Lowest level of an undecomino with hard, free and attractive walls

· · A · · ·
B C D · · ·
E F G H I J
· · K · · ·

In the union of these 11 unit squares, a particle has the energy ∫|∇ψ|² + ∮αψ², so that ∂ψ/∂n + αψ = 0 on the boundary. Here α = −2 along the top of BC; α = 0 (free, or Neumann) along the bottom of K; and α = ∞ (hard, ψ = 0) on every other wall. Bound the lowest eigenvalue λ, in the continuum, and decide its sign. Also bound s = ∫ψ² over the wall with α = −2, for the normalized ground state.

Bounds are rounded outwards (lower ones down, upper ones up). Gaps and the bounds on s come from the printed numbers.

Along a straight run of squares, the energy per unit probability is at least the lowest level of an interval with the same length and end coefficients.

direction | runs | length | α at the ends | level ≥
along x | A, K | 1 | ∞, ∞ | 9.869
along x | BCD | 3 | ∞, ∞ | 1.096
along x | EFGHIJ | 6 | ∞, ∞ | 0.274
along y | ADGK | 4 | 0, ∞ | 0.154
along y | BE, CF | 2 | −2, ∞ | −3.995
along y | H, I, J | 1 | ∞, ∞ | 9.869

No square's two runs are cheaper than E's, so slicing gives λ ≥ −3.721.

From above, try a piecewise bilinear ψ with these corner values:

· · 0 0 · · ·
0 8 0 0 · · ·
0 1 1 0 0 0 0
0 0 0 0 0 0 0
· · 0 0 · · ·

Summed over A to K, ∫|∇ψ|² = (0 + 244 + 214 + 4 + 4 + 6 + 4 + 0 + 0 + 0 + 0)/6 = 238/3 and ∫ψ² = (0 + 292 + 316 + 4 + 4 + 12 + 4 + 0 + 0 + 0 + 0)/36 = 158/9. The integral of ψ² is 128/3 where α = −2. So λ ≤ −27/79 ≤ −0.3417.

Hersch's method gives each shared edge its own number p, and adds p∫ψ² over that edge to the energy on one side and −p∫ψ² on the other, which changes nothing in total. Each square then separates into intervals with these Robin coefficients at their ends (α at walls), and λ is at least the lowest square's level. The table gives each interval's two coefficients and its ground state, with rounded constants and coordinates measured within the square, and adds up the exact levels, each rounded down.

square | x ends: ground state | y ends: ground state | level ≥
A | (∞, ∞): sin(πx) | (−3.4, ∞): sinh(3.39(1−y)) | 9.869 − 11.508 = −1.639
B | (∞, −0.3): sin(1.35x) | (2.1, −2): sinh(2.00y + 1.8) | 1.829 − 3.993 = −2.164
C | (0.3, 2.4): sin(1.30(1−x) + 0.50) | (1.8, −2): cosh(2.00y + 1.5) | 1.692 − 4.016 = −2.324
D | (−2.4, ∞): sinh(2.36(1−x)) | (1.8, 3.4): sin(1.85(1−y) + 0.50) | −5.558 + 3.408 = −2.150
E | (∞, −0.3): sin(1.35x) | (∞, −2.1): sinh(2.03y) | 1.829 − 4.116 = −2.287
F | (0.3, 0.3): cos(0.756x − 0.38) | (∞, −1.8): sinh(1.68y) | 0.571 − 2.819 = −2.248
G | (−0.3, 3.4): sin(0.993(1−x) + 0.28) | (3.4, −1.8): sinh(1.77y + 0.58) | 0.986 − 3.123 = −2.137
H | (−3.4, 3.4): exp(−3.4x) | (∞, ∞): sin(πy) | −11.560 + 9.869 = −1.691
I | (−3.4, 3.4): exp(−3.4x) | (∞, ∞): sin(πy) | −11.560 + 9.869 = −1.691
J | (−3.4, ∞): sinh(3.39(1−x)) | (∞, ∞): sin(πy) | −11.508 + 9.869 = −1.639
K | (∞, ∞): sin(πx) | (0, −3.4): cosh(3.41y) | 9.869 − 11.611 = −1.742

Hence λ ≥ −2.324, set by C. Subdividing tightens this. Each row below uses the optimal p on its grid for the lower bound, and Rayleigh–Ritz with piecewise biquadratic functions for the upper one. The best trial state's kinetic energy is 5.69. Graded parts grow as 1:3:5:… from both ends.

parts per side | numbers p | functions | lower | upper | gap/kinetic energy | time
1 | 12 | 29 | −2.261 | −1.693 | 10% | 7 ms
2 equal | 68 | 147 | −2.176 | −1.839 | 5.9% | 20 ms
4 graded | 312 | 647 | −2.066 | −1.914 | 2.7% | 40 ms
8 graded | 1328 | 2703 | −2.009 | −1.943 | 1.2% | 0.1 s
16 graded | 5472 | 11039 | −1.983 | −1.954 | 0.51% | 0.7 s

The attraction pulls λ below zero, which the bilinear trial state is the first to prove.

If α = −2 is changed to β, the old ground state shows that the new level is at most −1.954 + (β + 2)s.

β | lower | upper | hence
−3 | −6.858 | −6.819 | s ≤ 4.91
−2.2 | −2.798 | −2.757 | s ≤ 4.22
−1.8 | −1.268 | −1.228 | s ≥ 3.43
−1 | 0.820 | 0.858 | s ≥ 2.77

The best biquadratic trial state has s = 3.82.